A donor in a square quantum well in a strong magnetic field

A unit charge sits at the origin, and the electron is kept to −1 < z < 1 by hard walls, with no image forces. In effective atomic units the nonrelativistic electron has H = ½(p + A)² − 100 − 1/r, with A = 100(−y, x, 0), so B = 200, and the lowest Landau level is at 0. In the 3D continuum, enclose E, the second level with L_z = −3.

Bounds, including those on constants and percentages, are rounded outwards (lower ones down, upper ones up), as are the least and greatest depths. Gaps and percentages come from the printed numbers.

Binding is measured from the empty well's second level, ½π² ≈ 4.934802.

The Landau level n costs 200n. Let Vₙ(z) be the attraction's element between levels 0 and n. A unit charge at the origin has V₀ = 10·[(15 − 18ζ² + 12ζ⁴ − 8ζ⁶)g + 30ζ − 16ζ³ + 8ζ⁵]/48, with ζ = 10·|z| and g = √π exp(ζ²) erfc ζ. That peaks at (5/16)√(100π) ≤ 5.54, where (Vₙ/V₀)² = 1/16, 9/640 and 5/1024 for n = 1, 2, 3, and falls as 1/|z| − 0.02/|z|³. On n ≥ 1, a computed matrix norm gives 1/r ≤ 0.43n√B, so the attraction and E use at most 0.43/√200 + 4.9349/200 ≤ 0.056 of those levels' cost. Completing the square on them puts E between the second levels of the 1D wells V₀ and
  W = V₀ + Y/0.944,  Y = Σ Vₙχₙ over all n ≥ 1.
Freezing z gives χₙ = Vₙ/(200n), and Schur's test allows the smoothed χₙ = (200n + ½p_z²)⁻¹Vₙ, taken on the whole line. The table's Y is summed from unrounded Vₙ.
z | axial attraction | V₀ | V₁ | V₂ | frozen Y | smoothed Y
0 | ∞ | 5.54 | 1.38 | 0.66 | 0.011 | 0.0095
0.05 | 20.0 | 5.29 | 1.21 | 0.53 | 0.0082 | 0.0074
0.1 | 10.0 | 4.74 | 0.885 | 0.32 | 0.0042 | 0.0042
0.2 | 5.00 | 3.61 | 0.412 | 0.096 | 8.7e-4 | 9.8e-4
0.4 | 2.50 | 2.24 | 0.106 | 0.011 | 5.6e-5 | 6.4e-5
1 | 1.00 | 0.981 | 0.00930 | 2.1e-4 | 4.3e-7 | 4.5e-7

The nodes of u″ = −q²u, q² = 2(depth + ε), count the levels below ε. Take ε = 2.67 with the frozen W's greatest depth in each step, and ε = 3 with V₀'s least. Start from u(0) = 0, by symmetry, and carry q and u′/u unrounded.
z | greatest | q | final u′/u | least | q | final u′/u
0 to 0.14 | 5.56 | 4.06 | 6.36 | 4.25 | 3.81 | 6.45
0.14 to 0.21 | 4.27 | 3.73 | 3.69 | 3.51 | 3.61 | 3.78
0.21 to 0.26 | 3.52 | 3.52 | 2.58 | 3.08 | 3.49 | 2.66
0.26 to 0.31 | 3.1 | 3.40 | 1.77 | 2.72 | 3.38 | 1.83
0.31 to 0.37 | 2.74 | 3.29 | 1.00 | 2.38 | 3.28 | 1.06
0.37 to 0.42 | 2.39 | 3.18 | 0.468 | 2.15 | 3.21 | 0.514
0.42 to 0.48 | 2.16 | 3.11 | −0.116 | 1.92 | 3.14 | −0.0809
0.48 to 0.55 | 1.93 | 3.03 | −0.776 | 1.71 | 3.07 | −0.755
0.55 to 0.63 | 1.72 | 2.96 | −1.59 | 1.51 | 3.00 | −1.59
0.63 to 0.73 | 1.52 | 2.89 | −2.94 | 1.31 | 2.94 | −2.96
0.73 to 1 | 1.33 | 2.83 | −906 | 0.98 | 2.82 | 6260 (after a node)
With 0 and 1 nodes in z > 0, 2.67 ≤ E ≤ 3.

With fine steps, and χ₁ to χ_N smoothed and used in the trial f(z)(|0⟩ + Σχₙ|n⟩):
N | lower | upper | gap/binding | seconds
0 | 2.84424 | 2.84461 | 0.018% | 0.2
1 | 2.84422 | 2.84444 | 0.011% | 0.2
3 | 2.84422 | 2.84443 | 0.010% | 0.2
10 | 2.84422 | 2.84443 | 0.010% | 0.2
Relative gaps use the electron's binding energy at the best upper bound, 2.090372. The adiabatic approximation, which keeps V₀ alone, has its level between 2.84447 and 2.84461. So the fine steps account for a gap of at most 0.0067%, and that approximation misses between 0.0019% and 0.018% of the binding.

The adiabatic state has ⟨V₀⟩ ≈ 2.13 and √⟨z²⟩ ≈ 0.516 (uncertified), and rms distance from the axis √(8/200) ≈ 0.200.

Varying the lower wall's z at fixed width:
lower wall's z | lower | upper
0 | 3.56888 | 3.56902
−0.25 | 2.87829 | 2.87848
−0.5 | 2.57215 | 2.57234
−0.75 | 2.71120 | 2.71140
−1 | 2.84422 | 2.84443